Completing the square for H₄³⁺ as a piece of the diamond lattice

Nuclei 1–4, each of charge 1, are fixed at (0,1,0), (1,0,1), (2,1,2) and (3,2,1), in units of 2/√3. An electron in ℝ³, at distances r₁, …, r₄ from them, has H = −½Δ − 1/r₁ − 1/r₂ − 1/r₃ − 1/r₄ in atomic units. We bound its ground energy E from below by an inequality that holds point by point.

Bounds are rounded outwards (lower ones down, upper ones up). Gaps, and the percentages of them closed, come from the printed numbers.

For any real vector field F, ‖∇ψ + Fψ‖² ≥ 0 shows that E is at least the infimum of W = V + ½div F − ½|F|², V being H's potential. With unit vectors uᵢ pointing away from the nuclei, div uᵢ = 2/rᵢ. So F = u₁ + u₂ + u₃ + u₄ cancels V exactly, but reaches |F| = 4 far away and proves only E ≥ −8.

The point group C₂ makes the sites within {1,4} and {2,3} equivalent. The distances are
site | to 1 | to 2 | to 3 | to 4
1 | 0 | 2 | 3.27 | 3.83
2 | 2 | 0 | 2 | 3.27

Keep those cusps but let F = Σ fᵢuᵢ weaken with tᵢ = rᵢ/(rᵢ + 2). Then V + ½div F = Σ [(fᵢ − Zᵢ)/rᵢ + ½uᵢ·∇fᵢ], Zᵢ being the charges. Tuning the coefficients, and then searching among round ones nearby, gives
f₁ = 1 − t₁ − 1.5t₁² + t₁t₂,
f₂ = 1 − 2.5t₂ − 2t₂² + 2t₂t₁ + 2t₂t₃ + t₂t₄,
and the others by symmetry. Far away every t is 1, so Σ fᵢ = 2×(−0.5) + 2×1.5 = 2 and W = −2. At some nearer points, in floating point, with W from the two rounded columns before it:
point | all tᵢ | all fᵢ | V + ½div F | ½F² | W
centroid | 0.51 0.39 0.39 0.51 | 0.30 0.62 0.62 0.30 | −1.843 | 0.150 | −1.993
midway 1–2 | 0.33 0.33 0.56 0.63 | 0.61 0.75 0.25 0.12 | −1.729 | 0.100 | −1.829
midway 2–3 | 0.56 0.33 0.33 0.56 | 0.16 0.72 0.72 0.16 | −1.824 | 0.022 | −1.846
midway 1–3 | 0.45 0.37 0.45 0.56 | 0.41 0.68 0.51 0.21 | −1.797 | 0.208 | −2.005
midway 1–4 | 0.49 0.49 0.49 0.49 | 0.39 0.49 0.49 0.39 | −1.568 | 0.356 | −1.924
At a nucleus W stays finite, but can depend on the direction of approach: −2.03 ± 0.08 at 1 and −1.95 ± 0.08 at 2. The lowest value that a search finds is −2.112, at the distances 1.9, 0.50, 2.0, 3.4 from the nuclei. Points prove nothing between them, so interval arithmetic covers space, up to symmetry, with about 40000 boxes, and proves W ≥ −2.12 in all of them and beyond. Hence E ≥ −2.12.

W is concave in the coefficients, so tuning them is a convex problem. The proved floors below come from unrounded coefficients, tuned with a penalty on their size and a margin far away to spare boxes; the last column is the optimum without those, on sample points and uncertified. If ten million boxes give no proof, the penalty is raised, and the table counts only the last try. Gaps are measured from the top of −1.9605 ≤ E ≤ −1.9560, which 12 Sturmian shells give in 3.1 s.
terms in fᵢ | coefficients | E ≥ | gap/(−E) | boxes | time | optimum
tᵢ | 2 | −3.24 | 66% | 2000 | 0.3 s | −3.21
up to tᵢ² | 4 | −3.01 | 54% | 6000 | 0.2 s | −2.96
up to tᵢ⁴ | 8 | −2.27 | 16% | 70000 | 0.4 s | −2.25
up to tᵢ², tᵢtⱼ | 10 | −2.1 | 7.4% | 50000 | 0.7 s | −2.08
up to tᵢ³, tᵢtⱼ | 12 | −2.07 | 5.8% | 80000 | 1.5 s | −2.06
up to tᵢ⁴, tᵢtⱼ, tᵢ²tⱼ, tᵢtⱼ² | 26 | −1.997 | 2.1% | 1000000 | 4.4 s | −1.995

From the optimum −2.96, two more powers of tᵢ close 71% of the gap, and the products tᵢtⱼ instead close 88%. In the second row, 57% of the optimum's Lagrange multipliers sit within 0.1 of {2,3}, where W swings over −2.16 ± 0.80 with the direction. With the products that swing is ± 0.16. Leaving out one product and its symmetric partners lowers the optimum −2.08 to −2.25 for t₁t₂ (2 apart) and −2.18 for t₂t₃ (2 apart), but widens the fourth row's optimal gap by under a fifth for t₁t₃ (3.27 apart) or t₁t₄ (3.83 apart).